A particle in a floor plan of 13 rectangles

· · · A · ·
· · · B C ·
· · · D E ·
F G H I J K
L M · · · ·

The columns are 3, 2, 4, 2, 1 and 1 wide, and the rows, from the top, 3, 2, 2, 2 and 4 high. Bound the lowest eigenvalue λ of the continuum −∇² in the lettered region, with ψ = 0 on its walls. Then bound the probabilities of some well-occupied rectangles.

Bounds, including those on probabilities, are rounded outwards (lower ones down, upper ones up). Gaps and the probabilities' ranges come from the printed bounds.

Enlarging the region lowers λ, so the enclosing 13×13 box gives λ ≥ π²(1/169 + 1/169) ≥ 0.1168. Rounding it into a disc of the same area 64 also lowers it (Faber–Krahn), so λ ≥ 2.4048²π/64 ≥ 0.2838. Along a wall-to-wall chord of length ℓ, the kinetic energy is at least π²/ℓ² per unit probability. Summed over the axis-parallel chords through a point, 1/ℓ² is 1/169 + 1/81 = 250/13689 in I; 1/169 + 1/36 = 205/6084 in F, G and J; 1/36 + 1/25 = 61/900 in L and M; 1/81 + 1/9 = 10/81 in B and D; 1/36 + 1/9 = 5/36 in C and E; 1/169 + 1/4 = 173/676 in H and K; and no less in A. So λ ≥ 250π²/13689 ≥ 0.1802.

The inscribed 5×6 rectangle FGLM gives λ ≤ 61π²/900 ≤ 0.6690. A better trial state mixes the normalized ground states of two rectangles, each extended by zero: u₁ on FGLM (5×6, level 0.6690) and u₂ on FGHIJK (13×2, level 2.526). Where they overlap, (∫uᵢuⱼ, ∫∇uᵢ·∇uⱼ) is (0.155, 0.0516) for u₁u₂. These are rounded to the safe side, and ψ = 100u₁ + 3u₂ has ∫ψ² ≥ 10102 and ∫|∇ψ|² ≤ 6743.694, so λ ≤ 0.6676.

Hersch's method gives each shared edge its own number p, and adds p∫ψ² over that edge to the energy on one side and −p∫ψ² on the other, which changes nothing in total. Each rectangle then separates into intervals with these Robin coefficients at their ends (∞ at walls), and λ is at least the lowest rectangle's level. The table gives each interval's two coefficients and its ground state, with rounded constants and coordinates measured within the rectangle, and adds up the exact levels, each rounded down.

rectangle | x ends: ground state | y ends: ground state | level ≥
A | (∞, ∞): sin(πx/2) | (−1.348, ∞): sinh(1.35(3−y)) | 2.4674 − 1.8149 = 0.6525
B | (∞, 0.506): sin(1.02x) | (−0.657, 1.348): sinh(0.617(2−y) + 0.49) | 1.0329 − 0.3805 = 0.6524
C | (−0.506, ∞): sin(1.16(1−x)) | (−0.893, ∞): sinh(0.831(2−y)) | 1.3438 − 0.6904 = 0.6534
D | (∞, 0.858): sin(1.11x) | (−0.761, 0.657): cosh(0.766(2−y) + 1.3) | 1.2401 − 0.5875 = 0.6526
E | (−0.858, ∞): sin(0.644(1−x)) | (−0.046, 0.893): sin(0.488(2−y) + 0.50) | 0.4140 + 0.2383 = 0.6523
F | (∞, 0.149): sin(0.604x) | (−0.292, ∞): sin(0.536(2−y)) | 0.3650 + 0.2872 = 0.6522
G | (−0.149, 1.347): sin(0.464(2−x) + 0.33) | (−0.168, ∞): sin(0.661(2−y)) | 0.2154 + 0.4368 = 0.6522
H | (−1.347, 0.725): cosh(1.35(4−x) + 0.60) | (∞, ∞): sin(πy/2) | −1.8145 + 2.4674 = 0.6529
I | (−0.725, 0.611): cosh(0.732(2−x) + 1.2) | (∞, 0.761): sin(1.09y) | −0.5359 + 1.1883 = 0.6524
J | (−0.611, 1.542): sinh(0.0923(1−x) + 0.060) | (∞, 0.046): sin(0.814y) | −0.0086 + 0.6620 = 0.6534
K | (−1.542, ∞): sinh(1.35(1−x)) | (∞, ∞): sin(πy/2) | −1.8132 + 2.4674 = 0.6542
L | (∞, 0.179): sin(0.618x) | (∞, 0.292): sin(0.521y) | 0.3814 + 0.2709 = 0.6523
M | (−0.179, ∞): sin(0.651(2−x)) | (∞, 0.168): sin(0.477y) | 0.4241 + 0.2278 = 0.6519

Hence λ ≥ 0.6519, set by M. Subdividing tightens this. Each row below uses the optimal p on its grid for the lower bound, and Rayleigh–Ritz with piecewise biquadratic functions for the upper one. Graded parts grow as 1:3:5:… from both ends.

parts per side | numbers p | functions | lower | upper | gap/upper | time
1 | 15 | 31 | 0.6522 | 0.6667 | 2.2% | 8 ms
2 equal | 82 | 165 | 0.6548 | 0.6605 | 0.86% | 20 ms
4 equal | 372 | 745 | 0.6569 | 0.6595 | 0.39% | 40 ms
8 equal | 1576 | 3153 | 0.6581 | 0.6593 | 0.18% | 0.2 s
8 graded | 1576 | 3153 | 0.65865 | 0.65916 | 0.077% | 0.2 s
16 graded | 6480 | 12961 | 0.65898 | 0.65913 | 0.023% | 0.8 s

The certificate's 0.6519 closes 98% of the gap between Faber–Krahn's 0.2838 and the upper bound 0.65913.

Add a potential ±v where the ground state has probability P. As a trial state it gives λ(±v) ≤ λ ± vP, so with λ ≤ 0.65913, Hersch's lower bounds on λ(+v) and λ(−v) confine P.

place | v | λ(+v) ≥ | λ(−v) ≥ | proved range of P | best trial state
L | 0.05 | 0.68556 | 0.63145 | 52.8% to 55.4% | 54.2%
M | 0.05 | 0.67104 | 0.64625 | 23.8% to 25.8% | 24.8%
F | 0.05 | 0.66554 | 0.65190 | 12.8% to 14.5% | 13.6%
G | 0.05 | 0.66247 | 0.65514 | 6.6% to 8.0% | 7.3%